TM gap above band 1 of a square photonic crystal of square rods, with plane group p4mm

Light in the plane of an infinite crystal obeys −∇²E = (2πν)² εE, for the field perpendicular to the plane, where ν is 1 over the vacuum wavelength. The cell is spanned by perpendicular vectors of length 1. With centres in fractional coordinates, ε = 6 in a square of side 0.36 (parallel to the axes) centred at (1/2, 1/2); and ε = 1 elsewhere. Bound max ν₁(k) and min ν₂(k) over the Brillouin zone.

Bounds, including that on |k|, are rounded outwards (lower ones down, upper ones up). So are the percentages that bound gap/midgap, which come from the printed bounds on ν.

Wave vectors are listed in the reciprocal basis, so exp(2πi G·r) is periodic for integers G = (h, j), and |G|² = h² + j². The squares fill f = 0.36² ≈ 0.1296 of the cell. So ε has mean 1.648 and Fourier coefficients 5 × f F S, where F is the product of sin x/x at x = π × side × each Cartesian component of G, and S is the mean of exp(−2πi G·r) over the centres. These are the first few, with each entry calculated from unrounded values:

G | G² | F | S | coefficient
(1, 0) | 1 | 0.800 | −1 | −0.518
(1, 1) | 2 | 0.640 | 1 | 0.415
(2, 0) | 4 | 0.341 | 1 | 0.221
(2, 1) | 5 | 0.273 | −1 | −0.177
(2, 2) | 8 | 0.116 | 1 | 0.075
(3, 0) | 9 | −0.073 | −1 | 0.047
(3, 1) | 10 | −0.059 | 1 | −0.038

Write [g] for a function's matrix in the kept plane waves. Ritz's method, with [ε], gives upper bounds. By Cauchy–Schwarz, multiplication by a positive g is at least the operator that is [1/g]⁻¹ on those waves and 0 on the rest. Apply that to g = c − ε, with a constant c > 6. The omitted waves then decouple and see ε = c. So replacing [ε] by c − [1/g]⁻¹ gives lower bounds, so long as each omitted wave has |k + G|² ≥ cν².

For example, at k = (1/2, 0) keep the two waves with |k + G|² = 0.25, the next having 1.25. The better standing wave puts 0.1296 + 0.1037 of its square in the squares, so its Ritz value is ν² ≈ 0.25/(0.2333×6 + 0.7667×1), and ν₁ ≤ 0.340. For ν = 0.305, c ≈ 13.44, and the replacement's larger eigenvalue is c − 1/(0.2333×0.13441 + 0.7667×0.080386) ≈ 2.686, at most |k|²/ν² ≈ 2.687. So ν₁ ≥ 0.305 there.

Symmetry and time reversal leave 1/8 of the zone, a triangle with corners Γ = (0, 0), X = (1/2, 0) and M = (1/2, 1/2). There |k| ≤ 0.7072, so c = (least omitted |G| − 0.7072)²/0.68², rounded down, serves up to ν = 0.68. Where a coarse search puts the edges:

waves | next G² | c | ν₁ at M | ν₂ at X | time
13 | 5 | 5.05 | ≤ 0.390, no lower bound | ≤ 0.466, no lower bound | 3 ms
45 | 16 | 23.4 | [0.3798, 0.3837] | [0.4601, 0.4629] | 11 ms
137 | 45 | 77.8 | [0.38286, 0.38341] | [0.46217, 0.46258] | 36 ms
349 | 113 | 212 | [0.38325, 0.38337] | [0.462450, 0.462539] | 0.3 s

With 349 waves, the symmetry points and corners have:

k | vacuum ν² | ν₁ | ν₂
Γ | 0, 1 (×4) | [0.000, 0.001] | [0.640, 0.641]
X | 1/4 (×2) | [0.320, 0.321] | [0.462, 0.463]
M | 1/2 (×4) | [0.383, 0.384] | [0.603, 0.604]

The quadratic form is convex in k. So on a triangle, the top Ritz value in the centre's lowest state is greatest at a corner, and bounds ν₁ from above. Five triangles give ν₁ ≤ 0.3935:

corners | its ν there
Γ, X, (1/4, 1/4) | 0.0500, 0.3735, 0.2662
(1/4, 1/4), X, (1/2, 1/4) | 0.2871, 0.3372, 0.3696
(1/4, 1/4), (1/2, 1/4), (3/8, 3/8) | 0.2824, 0.3709, 0.3595
(3/8, 3/8), (1/2, 1/4), (1/2, 3/8) | 0.3641, 0.3543, 0.3769
(3/8, 3/8), (1/2, 3/8), M | 0.3675, 0.3757, 0.3935

For ν₂, take the lower-bound form, replace it by its tangent in k at the centre, and add a large penalty, of rank one, on its own lowest state there. The least eigenvalue is then at most ν₂², and concave in k, so it's least at a corner. Five triangles give ν₂ ≥ 0.4200:

corners | its ν there
Γ, (1/4, 0), (1/4, 1/4) | 0.6231, 0.5554, 0.5439
(1/4, 0), (3/8, 1/8), (1/4, 1/4) | 0.5524, 0.5033, 0.5547
(1/4, 0), X, (3/8, 1/8) | 0.5469, 0.4255, 0.5052
(1/4, 1/4), X, (1/2, 1/4) | 0.5345, 0.4200, 0.4899
(1/4, 1/4), (1/2, 1/4), M | 0.5153, 0.4958, 0.5636

Now bisect the worst cell repeatedly, each half keeping its parent's bound if that is better.

triangles | max ν₁ ≤ | min ν₂ ≥ | gap/midgap ≥ | time
1 + 1 | 0.4952 | 0.3873 | not proved | 93 ms
5 + 5 | 0.3935 | 0.4200 | 6.5% | 0.6 s
20 + 20 | 0.3834 | 0.4621 | 18.6% | 2.4 s
20 + 80 | 0.3834 | 0.4624 | 18.6% | 7.8 s

So 0.3834 < ν < 0.4624 has no TM mode. Conversely ν₁ ≥ 0.38325 at M and ν₂ ≤ 0.462539 at X, which encloses both edges and limits the ratio to 18.8%. Before rounding, the cutoff's uncertainty in those two levels makes up nearly all of the enclosures' combined width. Those two Ritz states hold 88% and 22% of their electric energy where ε = 6.

TE modes fill this gap: band 1 runs from 0 at Γ to above 0.6 at M.

With 145 waves and other sizes:

side | max ν₁ | min ν₂
0.3 | [0.417, 0.419] | [0.481, 0.482]
0.34 | [0.393, 0.395] | [0.469, 0.470]
0.38 | [0.373, 0.374] | [0.453, 0.455]
0.42 | [0.356, 0.358] | [0.435, 0.437]

Raising ε anywhere lowers every frequency, so 0.419 < ν < 0.435 stays free of TM modes even if each side errs independently by up to 0.06.